Stacking of close-packed layers, with J₁, J₂, J₃, J₄, J₅ and K

An infinite stack of close-packed layers has each layer in position A, B or C, unlike the one below. Let σᵢ = +1 if the step to layer i is A→B, B→C or C→A, and −1 otherwise. The energy is the sum over i of w = −J₁σᵢ₋₁σᵢ − J₂σᵢ₋₂σᵢ − J₃σᵢ₋₃σᵢ − J₄σᵢ₋₄σᵢ − J₅σᵢ₋₅σᵢ − Kσᵢ₋₄σᵢ₋₃σᵢ₋₁σᵢ. Bound the least energy per layer, E₀, over all sequences, for (J₁, J₂, J₃, J₄, J₅, K) = (−2, −2, −1, −1, 2, 1), (3, 2, −3, −3, 7, −3) and (3, −1, −3, −1, −2, 1).

Call a layer h if its two neighbours have the same position, and c otherwise. Then σ changes sign exactly at the h layers, so the letters fix every term. A sequence is a walk v → v′ on 16 states, the last four symbols, and w(x) is the cost of appending x. For any function u, u(v′) − u(v) telescopes, so E₀ ≥ min [w + u(v′) − u(v)] over all steps. Any cycle's mean cost is an upper bound, and the best u reaches the minimum mean cycle.

For (−2, −2, −1, −1, 2, 1), no step is cheaper than appending h to chcc, so E₀ ≥ −2 − 2 − 1 + 1 − 2 − 1 = −7. Let fₖ(v) = min [w + fₖ₋₁(v′)], with f₀ = 0, be the least cost of k steps from v.

v | w(c) | w(h) | f₁ | f₂ | f₃ | f₄
cccc | 3 | −3 | −3 | −4 | −7 | −8
ccch | −1 | 1 | −1 | −4 | −5 | −10
cchc | 3 | −3 | −3 | −4 | −9 | −12
cchh | −1 | 1 | −1 | −4 | −7 | −10
chcc | 7 | −7 | −7 | −12 | −15 | −16
chch | −1 | 1 | −1 | −2 | −9 | −14
chhc | 3 | −3 | −3 | −6 | −9 | −12
chhh | 3 | −3 | −3 | −4 | −11 | −14
hccc | 7 | −7 | −7 | −8 | −11 | −12
hcch | −5 | 5 | −5 | −8 | −9 | −14
hchc | −1 | 1 | −1 | −8 | −13 | −16
hchh | 3 | −3 | −3 | −6 | −7 | −14
hhcc | 3 | −3 | −3 | −8 | −11 | −12
hhch | 3 | −3 | −3 | −6 | −9 | −10
hhhc | 7 | −7 | −7 | −10 | −13 | −16
hhhh | −1 | 1 | −1 | −8 | −11 | −14

Cutting the walk into free pieces of k steps gives E₀ ≥ min fₖ/k = −7, −6, −5, −4. Karp's algorithm finds the cycle (cchch) = 15R, which gives E₀ ≤ −17/5, leaving gaps of 56%, 41%, 25%, 9.4%. Gaps are relative to the full range of the energy per layer, from the minimum to the maximum mean cycle, 32/5. Take u = min [fₖ + (17/5)k] over k = 0 to 4. Then no excess Δ = w + u(v′) − u(v) + 17/5 is negative:

v | u | Δ(c) | Δ(h)
cccc | 0 | 32/5 | 2/5
ccch | 0 | 12/5 | 22/5
cchc | 0 | 6/5 | 0
cchh | 0 | 12/5 | 18/5
chcc | −26/5 | 12 | 0
chch | −2/5 | 0 | 22/5
chhc | 0 | 26/5 | 2/5
chhh | −4/5 | 18/5 | 0
hccc | −18/5 | 14 | 0
hcch | −8/5 | 0 | 10
hchc | −14/5 | 0 | 34/5
hchh | −2/5 | 34/5 | 0
hhcc | −6/5 | 4 | 0
hhch | 0 | 18/5 | 0
hhhc | −18/5 | 64/5 | 0
hhhh | −6/5 | 0 | 22/5

Δ vanishes along chch → hchc → chcc → hcch → cchc → chch, which repeats (cchch), the polytype 15R with layers ABCACBCABACABCB, so E₀ = (3J₂ + 3J₃ − J₁ − J₄ − 5J₅ − K)/5 = −17/5. The only other such cycle, (chhhh) = 15R, shares no state with it, so there is no residual entropy. Now vary J₃ alone. As E₀ is concave, certificates at the crossings and limits (not shown) prove the whole table.

a ground state | E₀ | range
(cch) = 6H | J₃ − 2 | J₃ ≤ −2
(cchch) = 15R | (3J₃ − 14)/5 | −2 ≤ J₃ ≤ −1
(chhhh) = 15R | (−18 − J₃)/5 | −1 ≤ J₃ ≤ 2
(chh) = 9R | −2 − J₃ | J₃ ≥ 2

For (3, 2, −3, −3, 7, −3), no step is cheaper than appending c to chhc, so E₀ ≥ −3 − 2 − 3 + 3 − 7 − 3 = −15.

v | w(c) | w(h) | f₁ | f₂ | f₃ | f₄
cccc | −3 | 3 | −3 | −6 | −9 | −14
ccch | 3 | −3 | −3 | −4 | −17 | −32
cchc | −1 | 1 | −1 | −10 | −25 | −26
cchh | 1 | −1 | −1 | −14 | −29 | −40
chcc | −1 | 1 | −1 | −12 | −15 | −20
chch | −11 | 11 | −11 | −26 | −27 | −38
chhc | −15 | 15 | −15 | −30 | −41 | −44
chhh | 3 | −3 | −3 | −14 | −15 | −30
hccc | 11 | −11 | −11 | −14 | −15 | −28
hcch | −11 | 11 | −11 | −12 | −21 | −36
hchc | −15 | 15 | −15 | −16 | −27 | −30
hchh | 15 | −15 | −15 | −18 | −29 | −30
hhcc | −15 | 15 | −15 | −26 | −29 | −30
hhch | 3 | −3 | −3 | −18 | −21 | −32
hhhc | −1 | 1 | −1 | −16 | −27 | −30
hhhh | −11 | 11 | −11 | −12 | −27 | −38

So E₀ ≥ min fₖ/k = −15, −15, −41/3, −11. Karp's algorithm finds the cycle (ccchh) = 5H, which gives E₀ ≤ −43/5, leaving gaps of 31%, 31%, 25%, 12%. Gaps are relative to the full range, 102/5. Take u = min [fₖ + (43/5)k] over k = 0 to 4. Then no excess Δ = w + u(v′) − u(v) + 43/5 is negative:

v | u | Δ(c) | Δ(h)
cccc | 0 | 28/5 | 58/5
ccch | 0 | 58/5 | 0
cchc | 0 | 38/5 | 4/5
cchh | −28/5 | 0 | 66/5
chcc | 0 | 26/5 | 36/5
chch | −44/5 | 0 | 22
chhc | −76/5 | 0 | 38
chhh | 0 | 52/5 | 2
hccc | −12/5 | 22 | 0
hcch | −12/5 | 0 | 82/5
hchc | −32/5 | 0 | 106/5
hchh | −32/5 | 74/5 | 0
hhcc | −44/5 | 0 | 30
hhch | −4/5 | 6 | 0
hhhc | −6/5 | 0 | 10
hhhh | −18/5 | 0 | 98/5

Δ vanishes along cchh → chhc → hhcc → hccc → ccch → cchh, which repeats (ccchh), the polytype 5H with layers ABCAB, so E₀ = (3K − J₁ − J₂ − J₃ − J₄ − 5J₅)/5 = −43/5. No other cycle ties. A cheapest fault, …(ccchh) hhccchh (ccchh)…, pays 66/5 on cchh → chhh and 2 on chhh → hhhh, or 76/5 in all. Now vary J₅ alone.

a ground state | E₀ | range
(cccch) = 10H | J₅ − 4 | J₅ ≤ −4
(ccch) = 8H | (J₅ − 12)/2 | −4 ≤ J₅ ≤ 8/3
(ccchhh) = 12H | −14/3 | 8/3 ≤ J₅ ≤ 26/9
(ccchhhh) = 7H | (−24 − 3J₅)/7 | 26/9 ≤ J₅ ≤ 16/5
(ccchh) = 5H | (−8 − 5J₅)/5 | J₅ ≥ 16/5

For (3, −1, −3, −1, −2, 1), no step is cheaper than appending c to ccch, so E₀ ≥ −3 − 1 − 3 − 1 − 2 − 1 = −11.

v | w(c) | w(h) | f₁ | f₂ | f₃ | f₄ | f₅
cccc | 3 | −3 | −3 | −14 | −23 | −24 | −29
ccch | −11 | 11 | −11 | −20 | −21 | −26 | −35
cchc | −9 | 9 | −9 | −10 | −15 | −24 | −29
cchh | 1 | −1 | −1 | −4 | −9 | −12 | −19
chcc | −1 | 1 | −1 | −6 | −15 | −20 | −25
chch | −3 | 3 | −3 | −8 | −9 | −14 | −23
chhc | −1 | 1 | −1 | −6 | −11 | −20 | −21
chhh | −3 | 3 | −3 | −8 | −11 | −18 | −27
hccc | −1 | 1 | −1 | −10 | −19 | −24 | −25
hcch | −7 | 7 | −7 | −16 | −17 | −22 | −31
hchc | −5 | 5 | −5 | −6 | −11 | −20 | −25
hchh | −3 | 3 | −3 | −4 | −9 | −14 | −23
hhcc | 3 | −3 | −3 | −10 | −19 | −20 | −25
hhch | −7 | 7 | −7 | −12 | −13 | −18 | −27
hhhc | −5 | 5 | −5 | −8 | −15 | −24 | −25
hhhh | 1 | −1 | −1 | −4 | −7 | −14 | −23

So E₀ ≥ min fₖ/k = −11, −10, −23/3, −13/2, −7. Karp's algorithm finds the cycle (cch) = 6H, which gives E₀ ≤ −5, leaving gaps of 68%, 57%, 30%, 17%, 23%. Gaps are relative to the full range, 44/5. Take u = min [fₖ + 5k] over k = 0 to 5. Then no excess Δ = w + u(v′) − u(v) + 5 is negative:

v | u | Δ(c) | Δ(h)
cccc | −8 | 8 | 0
ccch | −10 | 0 | 26
cchc | −4 | 0 | 18
cchh | 0 | 6 | 2
chcc | 0 | 0 | 0
chch | 0 | 2 | 8
chhc | 0 | 0 | 4
chhh | −2 | 0 | 10
hccc | −4 | 0 | 0
hcch | −6 | 0 | 18
hchc | 0 | 0 | 10
hchh | 0 | 2 | 6
hhcc | −4 | 8 | 0
hhch | −2 | 0 | 14
hhhc | −4 | 0 | 12
hhhh | 0 | 2 | 4

Δ vanishes along hcch → cchc → chcc → hcch, which repeats (cch), the polytype 6H with layers ABCACB, so E₀ = (J₂ + 3J₃ + J₄ − J₁ − J₅ − 3K)/3 = −5. Other cycles, such as (ccch) = 8H and (cccch) = 10H, have no excess either. In all, 8 steps on 6 states lie on such cycles. The largest eigenvalue of their adjacency matrix is the root 1.3247 of x³ − x − 1, whose logarithm, 0.281, is the residual entropy per layer. Now vary J₂ alone.

a ground state | E₀ | range
(ch) = 4H | 2 + J₂ | J₂ ≤ −10
(cch) = 6H | (J₂ − 14)/3 | −10 ≤ J₂ ≤ −1
(cccch) = 10H | (−26 − J₂)/5 | −1 ≤ J₂ ≤ 4
(h) = 2H | −2 − J₂ | J₂ ≥ 4